Free energy of the hard-core lattice gas on the dual bow-tie lattice

The infinite dual bow-tie lattice has sites A, B and C in each cell (x,y). The bonds are A–B, A–B(1,0), A–C(0,−1), B–C, B–C(−1,0) and their translates, where a bare letter means cell 0. Each site holds n = 0 or 1 particles. The Boltzmann weight has a factor (1 − nᵢnⱼ) for each bond and 2^nᵢ for each site. Z sums these weights on a box of N sites with free boundaries. Bound p = lim (ln Z)/N, which is −βf per site.

Bounds are rounded outwards (lower ones down, upper ones up). Gaps and percentages come from the printed numbers.

Label sublattices by y mod 2, and give the states 0, 1 independent probabilities (1, 0) on A₀, B₁ and C₀; (1/3, 2/3) on A₁, B₀ and C₁, which breaks no exclusion. By Gibbs–Bogoliubov, p is at least any state's entropy plus its mean log weight, here 0.3183 + (1/3) ln 2, so p ≥ 0.5493.

Order the sites by y, then x, then letter, and write the weight as a product of one factor W per site, which depends on that site and on a few earlier ones, its shield. Summing over the last site turns its W into a number R(shield), and so on backwards, so each site multiplies Z by between min R and max R. Moving a positive factor from some sites in one W to their translates in another leaves p unchanged, and can make R more even. Each site is numbered 0, and its shield 1, 2, … is the first k of its list, but always includes those before the semicolon, with which it interacts.
A: C(0,−1); C(−1,0), A(−1,0), C(1,−1), C(2,−1), C(3,−1), C(−2,0), C(4,−1), C(−3,0), C(5,−1)
B: A, C(−1,0), A(−1,0); C(1,−1), C(2,−1), C(−2,0), C(3,−1), C(−3,0), C(4,−1), C(−4,0)
C: B; A, C(1,−1), C(−1,0), C(2,−1), C(−2,0), C(3,−1), C(−3,0), C(4,−1), C(−4,0)
States that break an exclusion within the shield cannot occur, and are left out.

With nothing moved, only the sites that interact with site 0 matter.
A: W = (1 − n₀n₁) · 2^n₀, so R(0) = 1 + 2 = 3, R(1) = 1.
B: W = (1 − n₀n₁)(1 − n₀n₂)(1 − n₀n₃) · 2^n₀, so R(000) = 1 + 2 = 3, and otherwise R = 1.
C: W = (1 − n₀n₁) · 2^n₀, so R(0) = 1 + 2 = 3, R(1) = 1.
Hence 1 × 1 × 1 ≤ e^(3p) ≤ 3 × 3 × 3, and 0.000 ≤ p ≤ 1.099.

At k = 1, move factors from 1 of A to 0 of C; 1 of B to 0 of A; 3 of B to 0 of A; 2 of B to 0 of C and 1 of C to 0 of B.
A: W = (1 − n₀n₁) · 2^n₀ · (11/5)^n₁ · (7/9)^(2n₀), so R(0) = 1 + 98/81 = 179/81, R(1) = 11/5.
B: W = (1 − n₀n₁)(1 − n₀n₂)(1 − n₀n₃) · 2^n₀ · (9/7)^(n₁ + n₂ + n₃) · (7/12)^n₀, so R(000) = 1 + 7/6 = 13/6, R(001) = R(010) = R(100) = 9/7, R(011) = R(101) = R(110) = 81/49, R(111) = 729/343.
C: W = (1 − n₀n₁) · 2^n₀ · (5/11)^n₀ · (7/9)^n₀ · (12/7)^n₁, so R(0) = 1 + 70/99 = 169/99, R(1) = 12/7.
Hence 11/5 × 9/7 × 169/99 ≤ e^(3p) ≤ 179/81 × 13/6 × 12/7, and 0.524 ≤ p ≤ 0.702.

Next, arbitrary moved factors are optimized for each side separately, the lower one by a local search. The upper bound is then the Markov entropy decomposition, which replaces the entropy per site by that of a site given its shield. Gaps are relative to Δ ≈ 0.616, the midpoint of the best bounds.
k | shield states | p ≥ | p ≤ | gap/Δ | time
1 | 12 | 0.544 | 0.694 | 24% | 0.08 s
2 | 15 | 0.571 | 0.658 | 14% | 0.07 s
3 | 22 | 0.594 | 0.632 | 6.2% | 0.07 s
4 | 42 | 0.609 | 0.622 | 2.1% | 0.08 s
6 | 168 | 0.6137 | 0.6175 | 0.62% | 0.1 s
8 | 672 | 0.6150 | 0.6162 | 0.19% | 0.8 s
10 | 2,688 | 0.61547 | 0.61581 | 0.055% | 16 s

Adding C(1,−1) for A, C(1,−1) for B and C(−1,0) for C at k = 4 divides the gap by 2.9, while adding C(−1,0) for A and A for C at k = 2 removes 42% of it. The table's lower bounds first beat the product state's at k = 2. The Bethe approximation, 0.6091, lies 1.0% of Δ below the best lower bound. At k = 6, the upper bound is 1.099 with nothing moved, 0.6932 with one-site factors, 0.6445 with pairs, 0.6181 with triples and 0.6175 with four-site factors, as with all factors.

The local distribution that attains the k = 10 upper bound has, uncertified, ⟨nᵢ⟩ = 0.297, against 0.333 in the product state. With the weight 2^(nᵢ) changed to w^(nᵢ), w = 40/21 gives p ≤ 0.60142 and w = 21/10 gives p ≤ 0.63039. As p is convex in ln w, with slope ⟨nᵢ⟩, chords to p ≥ 0.61547 prove 0.287 ≤ ⟨nᵢ⟩ ≤ 0.306, averaged over sites. For the entropy s = p − ⟨nᵢ⟩ ln(2) that means 0.403 ≤ s ≤ 0.417, out of ln 2 = 0.693.